Young-diagram inequalities for an SU(3) strip with four sites, one triangle and two squares per cell

For each n ∈ ℤ, the sites aₙ, bₙ, cₙ and dₙ have three states (colours), P swaps two sites, and

H = Σₙ [P(aₙ, bₙ) + P(aₙ, cₙ) + P(cₙ, bₙ₊₁) + P(bₙ, dₙ) + P(dₙ, aₙ₊₁) + P(bₙ, aₙ₊₁) + P(cₙ, dₙ)].

Bound the ground-state energy per cell, e, in exact rationals.

Bounds and percentage ranges are rounded outwards (lower ends down, upper ends up), but values after ≈ are rounded to the nearest. The gap and percentages come from the printed bounds.

Averaged over n, let x = ⟨P(aₙ, bₙ)⟩, y = ⟨P(aₙ, cₙ) + P(cₙ, bₙ₊₁)⟩/2, z = ⟨P(bₙ, dₙ) + P(dₙ, aₙ₊₁)⟩/2, u = ⟨P(bₙ, aₙ₊₁)⟩ and v = ⟨P(cₙ, dₙ)⟩, so that e = x + 2y + 2z + u + v. A block here is two groups of sites, with one coupling inside each and one between them. The sum P(A) of all swaps in a group equals Σ(column − row) over the boxes of its Young diagram, which has at most three rows and is written by row lengths. The swaps across are P(A; B) = P(A ∪ B) − P(A) − P(B), and α⊗β → γ gives the diagrams of A, B and A ∪ B. A block's lowest level, averaged over its images under the lattice's symmetries, is a linear inequality on the means, and a linear program combines these.

Single bonds give x ≥ −1, y ≥ −1, z ≥ −1, u ≥ −1 and v ≥ −1, so e ≥ −1 − 2 − 2 − 1 − 1 = −7. Such blocks of three gain nothing in x, y, z, u and v alone.

Blocks of four sites:
- P(a₁, d₁; b₁, c₁) is least for [11]⊗[2] → [211], at −2 + 1 − 1 = −2, tied with [2]⊗[11] → [211] and [2]⊗[2] → [22], so x + y + z + v ≥ −2 (the last optimum had −4).
- P(b₁, d₁, c₂; a₂) is least for [21]⊗[1] → [211], at −2 − 0 = −2, so y + z + u ≥ −2 (was −3).
Then e = (x + y + z + v) + (y + z + u) ≥ −2 − 2 = −4. An optimal point is x = −1/3, y = −1/3, z = −2/3, u = −1, v = −2/3. Such blocks of five or six gain nothing in x, y, z, u and v alone.

Bring in the uncoupled p = ⟨P(bₙ, cₙ) + P(cₙ, aₙ₊₁)⟩/2, q = ⟨P(cₙ, dₙ₊₁) + P(dₙ, cₙ₊₁)⟩/2 and r = ⟨P(bₙ, cₙ₊₁) + P(cₙ, aₙ₊₂)⟩/2, which must cancel in the end:
- P(b₁, d₁, b₂, c₂; a₂) is least for [22]⊗[1] → [221], at −2 − 0 = −2, tied with [31]⊗[1] → [311], so x + y + z + u ≥ −2 (was −7/3).
- 3P(b₁, d₁, a₂; c₁, c₂) + 5P(b₁, d₁, a₂) is least for [111]⊗[11] → [221], at 3(−2 + 3 + 1) + 5×(−3) = −9, tied with [111]⊗[2] → [311] and [21]⊗[2] → [221], so 3y + 10z + 5u + 3v + 6p + 3q + 3r ≥ −9.
- 2P(d₁, c₂; a₂) − P(d₁, c₂) is least for [11]⊗[1] → [111], at 2(−3 + 1) − (−1) = −3, tied with [2]⊗[1] → [21], so 2y + 2z − q ≥ −3.
- 2P(b₁, c₂; a₂) − P(b₁, c₂) is least for [11]⊗[1] → [111], at 2(−3 + 1) − (−1) = −3, tied with [2]⊗[1] → [21], so 2y + 2u − r ≥ −3.
- P(a₁, d₁, b₂; c₁) is least for [21]⊗[1] → [211], at −2 − 0 = −2, so 2y + v ≥ −2.
- 3P(b₁, c₁, a₂; d₁) − P(b₁, c₁, a₂) is least for [21]⊗[1] → [211], at 3(−2 − 0) − 0 = −6, tied with [3]⊗[1] → [31], so 6z − u + 3v − 2p ≥ −6.
- 2P(b₁, c₁; d₁) − P(b₁, c₁) is least for [11]⊗[1] → [111], at 2(−3 + 1) − (−1) = −3, tied with [2]⊗[1] → [21], so 2z + 2v − p ≥ −3.
Then e = (43/62)(x + y + z + u) + (19/62)(x + y + z + v) + (1/31)(3y + 10z + 5u + 3v + 6p + 3q + 3r) + (3/31)(2y + 2z − q) + (3/31)(2y + 2u − r) + (8/31)(2y + v) + (3/62)(6z − u + 3v − 2p) + (3/31)(2z + 2v − p) ≥ −43/31 − 19/31 − 9/31 − 9/31 − 9/31 − 16/31 − 9/31 − 9/31 = −123/31 ≈ −3.9677. An optimal point is x = −1/31, y = −21/31, z = −20/31, u = −20/31, v = −20/31, p = 13/31, q = 11/31, r = 11/31.

All two-group blocks of up to six among seven consecutive sites (ordered a₁, b₁, c₁, d₁, a₂, …), with 16 unknowns, give e ≥ −3.9636 from 12 inequalities, a separate certificate that is not printed. The uncoupled p, q and r were picked with hindsight, by trying subsets of the means in this program's certificate.

From above, take products of antisymmetrized blocks. A swap is −1 inside one, and between blocks its mean is the chance of equal colours. Periods of 1, 2 and 3 cells were searched.
- Single sites, repeated every two cells: give colour 1 to a₁, a₂, colour 2 to b₁, c₁, d₂ and colour 3 to d₁, b₂, c₂. Then x = 0, y = 0, z = 0, u = 0 and v = 0, so e ≤ 0.
- Pairs, repeated every three cells: antisymmetrize a₁c₁ in colours {1, 2}, b₁d₁ in colours {1, 3}, c₂b₃ in colours {1, 3}, d₂a₃ in colours {1, 2} and c₃d₃ in colours {2, 3}; give colour 2 to a₂ and colour 3 to b₂. Then x = (2×1/4 + 0)/3 = 1/6, y = (−2×1 + 2×0 + 2×1/4)/6 = −1/4, z = (2×0 − 2×1 + 2×1/4)/6 = −1/4, u = (2×0 + 1/4)/3 = 1/12 and v = (2×1/4 − 1)/3 = −1/6, so e ≤ −11/12 ≈ −0.9167.
- Up to three sites, repeated every three cells: antisymmetrize a₁c₁ in colours {1, 2}, b₁d₁a₂ in a singlet, b₂d₂a₃ in a singlet, c₂b₃ in colours {1, 3} and c₃d₃ in colours {2, 3}. Then x = 1/3, y = (−2×1 + 4×1/3)/6 = −1/9, z = (−4×1 + 2×1/4)/6 = −7/12, u = (−2×1 + 1/4)/3 = −7/12 and v = (2×1/3 − 1)/3 = −1/9, so e ≤ −7/4 = −1.75.

Numerically, weighted clusters of 9 sites certify e ≥ −3.289 (0.5 s for the best cluster tried), and a matrix-product state of bond dimension 32 certifies e ≤ −2.917 (3 s). The gap between the rational bounds −3.9636 (from all two-group blocks) and −7/4 is 2.21, about 42% of the best upper bound's depth below the infinite-temperature energy of 7/3. By the numerical bounds, the rational lower bound's own error is 30 to 48% of that gap.

The matrix-product state has x = −0.0158, y = −0.2539, z = −0.6576, u = −0.7231, v = −0.3551, p = 0.4588, q = 0.5305 and r = 0.3674 (uncertified). Its excess over −123/31, which includes its own error, is the sum of each inequality's slack times its multiplier:

inequality | slack | multiplier | product
x + y + z + u ≥ −2 | 0.3496 | 43/62 | 0.2425
x + y + z + v ≥ −2 | 0.7176 | 19/62 | 0.2199
3y + 10z + 5u + 3v + 6p + 3q + 3r ≥ −9 | 2.4280 | 1/31 | 0.0783
2y + 2z − q ≥ −3 | 0.6465 | 3/31 | 0.0626
2y + 2u − r ≥ −3 | 0.6786 | 3/31 | 0.0657
2y + v ≥ −2 | 1.1371 | 8/31 | 0.2934
6z − u + 3v − 2p ≥ −6 | 0.7946 | 3/62 | 0.0384
2z + 2v − p ≥ −3 | 0.5158 | 3/31 | 0.0499

These products, from the rounded means, add up to 1.0507.

With coupling J on the v bonds, e = x + 2y + 2z + u + Jv. Keep to coupled pairs. Other blocks then matter too:
- 2P(b₁, a₂; d₁) − P(b₁, a₂) is least for [11]⊗[1] → [111], at 2(−3 + 1) − (−1) = −3, tied with [2]⊗[1] → [21], so 4z − u ≥ −3.

J | optimal x, y, z, u, v | e ≥
0 to 2/5 | 0, −1, −4/5, −1/5, 0 | −19/5
2/5 to 1 | 0, −5/6, −5/6, −1/3, −1/3 | −11/3 − (1/3)J
1 to 4 | 0, −1/2, −1/2, −1, −1 | −3 − J